Ground-state energy in 24 dimensions of matter with the softened repulsion 1/(r² + 1)^(25/2)

Identical classical particles lie in 24 dimensions at mean density 1, with the pair energy v(r) = 1/(r² + 1)^(25/2). Bound e₀, the infimum of the energy per particle e over all periodic configurations, with any cell and any number of particles in it.

Bounds are rounded outwards (lower ones down, upper ones up). Gaps come from the printed bounds, and shares of the slack are rounded so that they add up.

The potential is a mixture of Gaussians, v = ∫ exp(−τr²) dμ with dμ = τ^(23/2) exp(−τ) dτ/Γ(25/2). Each is positive and has a positive transform, so it contributes at least the larger of 0 and [(π/τ)¹² − 1]/2. So split v at τ = π into the narrow part s and the wide part w, with ŵ(k) = ∫₀^π (π/τ)¹² exp(−π²k²/τ) dμ. Poisson summation gives
e = b + ½ Σ n s(r) + ½ Σ m ŵ(k),
where n is the mean number of partners at distance r, m ≥ 0 is the Bragg intensity at |k| > 0 (1 for each reciprocal vector of a lattice), and transforms use exp(−2πik·x). Both sums are nonnegative, as in Onsager's argument, so e₀ ≥ b = [ŵ(0) − w(0)]/2 ≈ (0.0118256105 − 0.0000536257)/2, which rounds down to 0.0058859924.

Crystals, with both sums taken over all shells and their tails bounded:
crystal | first two r (n) | ½ Σ n s | first two k (m) | ½ Σ m ŵ | e, at most
Leech | 2 (196560), 2.449 (1.68×10⁷) | 0.0000341838 | 2 (196560), 2.449 (1.68×10⁷) | 0.0000174317 | 0.005937608
D₂₄⁺ | 1.414 (1104), 2 (170064) | 0.000512276 | 1.414 (1104), 2 (170064) | 0.000117808 | 0.006516077
D₂₄ | 1.374 (1104), 1.943 (170064) | 0.000873931 | 1.029 (48), 1.456 (1104) | 0.000272798 | 0.007032722
D₂₄* | 1.029 (48), 1.456 (1104) | 0.003160621 | 1.374 (1104), 1.943 (170064) | 0.000187737 | 0.009234351
ℤ²⁴ | 1 (48), 1.414 (1104) | 0.004693400 | 1 (48), 1.414 (1104) | 0.000389172 | 0.010968565

The sums can't both be small. For any radial Schwartz function g, Σ n g(r) − Σ m ĝ(k) = ĝ(0) − g(0), so g ≤ s and ĝ ≥ −ŵ give Cohn and Kumar's bound e₀ ≥ b + [ĝ(0) − g(0)]/2. One shell, the same in r and k, satisfies this identity for every cubic in x = πr² times e⁻ˣ if x² − 21x + 91 = 0 and n = m = eˣ/((1/6)x − 1). The larger root is x = 14.89, so r = 2.1769 and n = 1972000. A cubic can thus gain at most (1972000/2)(2.313×10⁻¹¹ + 1.309×10⁻¹¹), which rounds up to 3.58×10⁻⁵. With x = πr² and y = πk², the transform takes x, x², x³ times e⁻ˣ to 12 − y, 156 − 26y + y², 2184 − 546y + 42y² − y³ times e⁻ʸ. So
g = (−1.57×10⁻⁵ − (5.44×10⁻⁷)x + (1.78×10⁻⁶)x² − (9.24×10⁻⁸)x³) e⁻ˣ has
ĝ = (5.36504×10⁻⁵ + (4.7144×10⁻⁶)y − (2.1008×10⁻⁶)y² + (9.24×10⁻⁸)y³) e⁻ʸ.
Interval arithmetic proves both inequalities for this pair, which gains 3.46752×10⁻⁵: e₀ ≥ 0.005920.

Optimized polynomials, verified in the same way. Gaps are relative to the correlation energy, 0.00004816, by which the upper bound undercuts the 0.00598577 of uncorrelated particles. The shells (uncertified) are the first with a weight over 0.001 in the relaxed optimum, the cheapest n, m ≥ 0 that obey Poisson's formula to that degree. No configuration need have them.
degree | r (n) | k (m) | lower bound | gap | seconds
3 | 2.177 (1.97×10⁶) | 2.177 (1.97×10⁶) | 0.0059217 | 33% | 0.06
7 | 2.073 (5.25×10⁵), 2.66 (1.71×10⁸) | 2.073 (5.25×10⁵), 2.66 (1.71×10⁸) | 0.00593131 | 13% | 0.09
11 | 2.032 (3.07×10⁵), 2.543 (4.85×10⁷) | 2.032 (3.07×10⁵), 2.543 (4.85×10⁷) | 0.00593489 | 5.6% | 0.1
19 | 2.007 (216714), 2.471 (2.15×10⁷) | 2.007 (216714), 2.471 (2.15×10⁷) | 0.005937002 | 1.3% | 0.2
31 | 2.001 (198798), 2.452 (1.73×10⁷) | 2.001 (198798), 2.452 (1.73×10⁷) | 0.005937429 | 0.37% | 0.4
So 0.005937429 ≤ e₀ ≤ 0.005937608. Cohn, Kumar, Miller, Radchenko and Viazovska proved the Leech lattice optimal for every Gaussian, so it is the true ground state here.

On the Leech crystal, the slack n (s − g)/2 or m (ŵ + ĝ)/2 of the last g is shared as 0.1% at r = 2, 0.3% at r = 2.449, 0.7% at r = 2.828, 0.1% at k = 2, 0.3% at k = 2.449, 0.7% at k = 2.828 and 97.8% farther out.

With the g of degree 31, Σ n (s − g) is at most twice the gap of 1.79×10⁻⁷ in any configuration at least as good as the best crystal here. For r ≤ 1.6, s − g ≥ 5×10⁻⁸, so a particle averages at most 7.2 partners there, where an ideal gas has 153. For r ≤ 1.8, s − g ≥ 1.3×10⁻⁹, so a particle averages at most 276 partners there, where an ideal gas has 2600. For 2.1 ≤ r ≤ 2.25, s − g ≥ 1.7×10⁻¹², so a particle averages at most 210589 partners there, where an ideal gas has 440000.